Inner projections for two particles in a two-dimensional trap, with softened dipolar repulsion

Two particles in ℝ² have H = ½(p₁² + p₂² + r₁² + r₂²) + V in oscillator units, with V = 50/(1 + r³) at distance r. E is the second level with relative angular momentum 4 (as for bosons) and an unexcited centre of mass.

Bounds are rounded outwards (lower ones down, upper ones up). Gaps come from the printed numbers.

Write the state as f(r) times the free r⁴ exp(−r²/4). On f, H = 6 + K + V, and means ⟨…⟩ have the weight r⁹ exp(−r²/2). Here Krᵏ = k rᵏ − k(k + 8) rᵏ⁻², so Kr² = −20 + 2r² and Kr³ = −33r + 3r³. Its levels are 0, 2, 4, 6, … ⟨Krᵏ⟩ = 0 and ⟨r⟩ = μ = (315/128)√(π/2) ≈ 3.084328 give ⟨r²⟩ = 10, ⟨r³⟩ = 11μ, ⟨r⁴⟩ = 120, ⟨r⁵⟩ = 143μ, ⟨r⁶⟩ = 1680, ⟨r⁷⟩ = 2145μ, ⟨r⁸⟩ = 26880 and ⟨r⁹⟩ = 36465μ.

Schwarz's inequality gives V ≥ |g⟩⟨g|/⟨g²/V⟩ for any g. Choosing g = (K − ε)f makes this weaker repulsion solvable: it lifts as many of K's levels above ε as the quadratic form G = ⟨fg⟩ + ⟨g²/V⟩ has negative directions. Try f = 1 − (1/10)r², with Kf = 2 − (1/5)r² and 1/V = (1 + r³)/50:
⟨f²⟩ = ⟨1 − (1/5)r² + (1/100)r⁴⟩ = 1 − 2 + 6/5 = 1/5
⟨(1 + r³)f²⟩ = ⟨1 − (1/5)r² + r³ + (1/100)r⁴ − (1/5)r⁵ + (1/100)r⁷⟩ = 1/5 + (77/20)μ.
So G ≈ 0.24149(ε − 2)² − 0.20000(ε − 2), negative from 2.000 to 2.828. Hence E − 6 ≥ 2.828.

At ε = 3.632, one of two levels must be lifted:
f = 1 − 0.8585r² + 0.2104r³
g = 13.538 − 6.9432r + 1.401072r² − 0.1329728r³
⟨fg⟩ ≈ −2.00350
⟨g²/V⟩ ≈ 2.00311.
G ≈ −0.00039 < 0, so E − 6 ≥ 3.632. Bazley's projection on 2, 3, 4, 8 and 16 of K's eigenfunctions gives 3.431, 3.6559, 3.65800, 3.65860 and 3.6588150.

Building f from the first n of 1, r², r³, …, with Rayleigh–Ritz in the same, encloses E − 6. Gaps are relative to V's shift of this level, about 1.66.
n | lower | upper | gap | time
3 | 3.632 | 3.679 | 2.8% | 10 ms
4 | 3.6570 | 3.6598 | 0.17% | 20 ms
6 | 3.658767 | 3.658828 | 0.0037% | 30 ms
8 | 3.65881766 | 3.65881851 | 5.1×10⁻⁵% | 40 ms
12 | 3.658818197 | 3.658818241 | 2.7×10⁻⁶% | 70 ms
So 9.658818197 ≤ E ≤ 9.658818241.